Seven quantum particles joined as a network of 17 bonds: bounds from springs

Seven distinguishable particles of mass 1, except that numbers 1, 2 and 4 have mass 10, move in the three-dimensional continuum at zero total momentum. They are bonded along 12, 14, 15, 16, 17, 24, 25, 26, 27, 35, 36, 37, 45, 46, 47, 57, 67, and H = Σpᵢ²/2mᵢ + Σ_bonds v(r), with ħ = 1. Bound the ground-state energy E for v = ln r and v = r⁶.

Bounds are rounded outwards (lower ones down, upper ones up), and the constants in their formulas in the safe direction. Percentages come from the printed numbers.

If the kinetic energy is at least Σap², with each p conjugate to its bond, then E is at least the sum of the lowest levels e(a) of ap² + v. The naive split divides each particle's 1/2m equally among its bonds. Any springs kr²/2 on the bonds give a split that wastes nothing: if their ground state has ⟨r²⟩ = (3/2)D on a bond, then a = kD²/2 and p = Σₗ⟨rₗ·r⟩pₗ/⟨r²⟩ (optimized Hall–Post). In the tables D, a and e are rounded down in turn, and sums count each bond of a row. For k = 1 the normal modes' z = ω² solve (5z − 3)²(z − 5)(z − 7)(10z² − 73z + 102) = 0, and are 0.600, 0.600, 1.88, 5, 5.42, 7, so Σω = ΣD ≈ 10.13.
bonds | naive a | D | a
12, 14, 24 | 1/100 + 1/100 = 1/50 | 0.2581 | 0.0333
15, 16, 25, 26, 45, 46 | 1/100 + 1/10 = 11/100 | 0.5676 | 0.1610
17, 27, 47 | 1/100 + 1/12 = 7/75 | 0.5330 | 0.1420
35, 36 | 1/6 + 1/10 = 4/15 | 0.9347 | 0.4368
37 | 1/6 + 1/12 = 1/4 | 0.9001 | 0.4050
57, 67 | 1/10 + 1/12 = 11/60 | 0.7905 | 0.3124

For v = ln r, scaling gives e(a) ≥ 1.04433 + (ln a)/2. The best springs obey k ∝ 1/D, solved by iteration (0.06 s) and rounded.
bond | naive e | e at k = 1 | tuned k | D | a | e
12 (×3) | −0.9117 | −0.6568 | 1 | 0.3182 | 0.0506 | −0.4476
15 (×6) | −0.0594 | 0.1311 | 0.31 | 1.0327 | 0.1653 | 0.1443
17 (×3) | −0.1415 | 0.0683 | 0.33 | 0.9577 | 0.1513 | 0.1000
35 (×2) | 0.3834 | 0.6301 | 0.14 | 2.2813 | 0.3643 | 0.5394
37 | 0.3511 | 0.5923 | 0.14 | 2.2150 | 0.3434 | 0.5099
57 (×2) | 0.1961 | 0.4625 | 0.2 | 1.5909 | 0.2530 | 0.3571
Summing over bonds gives E ≥ −2.0059 (naive), 1.7986 (k = 1) and 2.1259 (tuned k). Parabolas α + 4.39 kr²/2 that touch v lie above it, so envelope theory gives Σα + (3/2)Σω ≤ −11.3391 + 8.1135 × √4.39, and E ≤ 5.6606. A Gaussian with variances sD has ⟨H⟩ ≤ 2.0284/s + 8.5 ln s + 6.2031, so E ≤ 2.5242 at s = 0.239. Write it as exp(−ρ²/4s). Any function of this hyperradius ρ sees at most −0.45076∇² + 17 ln ρ − 17.884 in 18 dimensions, the operator that reproduces those terms, so E ≤ 2.4460.
Thus 2.1259 ≤ E ≤ 2.4460. Relative to ⟨T⟩ = 8.5, the three splits fall short by 52%, 7.6% and 3.8%, and the envelope misses by 38%. Tuning the springs closes 51% of the gap left at k = 1.

For v = r⁶, scaling gives e(a) ≥ 4.33859 a^(3/4). The best springs obey k ∝ D², solved by iteration (0.07 s) and rounded.
bond | naive e | e at k = 1 | tuned k | D | a | e
12 (×3) | 0.230 | 0.3382 | 0.19 | 0.4293 | 0.0175 | 0.2087
15 (×6) | 0.828 | 1.1027 | 0.55 | 0.7440 | 0.1522 | 1.0572
17 (×3) | 0.732 | 1.0036 | 0.5 | 0.7094 | 0.1258 | 0.9164
35 (×2) | 1.609 | 2.3310 | 1 | 0.9977 | 0.4977 | 2.5708
37 | 1.533 | 2.2026 | 0.93 | 0.9641 | 0.4322 | 2.3126
57 (×2) | 1.215 | 1.8129 | 0.87 | 0.9300 | 0.3762 | 2.0840
Summing over bonds gives E ≥ 15.035 (naive), 21.1320 (k = 1) and 21.3407 (tuned k). Parabolas α + 3.67 kr²/2 that touch v lie below it, so envelope theory gives Σα + (3/2)Σω ≥ −7.919 + 12.411 × √3.67, and E ≥ 15.857. A Gaussian with variances sD has ⟨H⟩ ≤ 3.1030/s + 868.46 s³, so E ≤ 22.272 at s = 0.186. Functions of its hyperradius see at most −0.68956∇² + 0.10966 ρ⁶ in 18 dimensions, so E ≤ 22.003.
Thus 21.3407 ≤ E ≤ 22.003. Relative to the best upper bound, the three splits fall short by 32%, 4.0% and 3.0%, and the envelope misses by 28%. Tuning the springs closes 24% of the gap left at k = 1.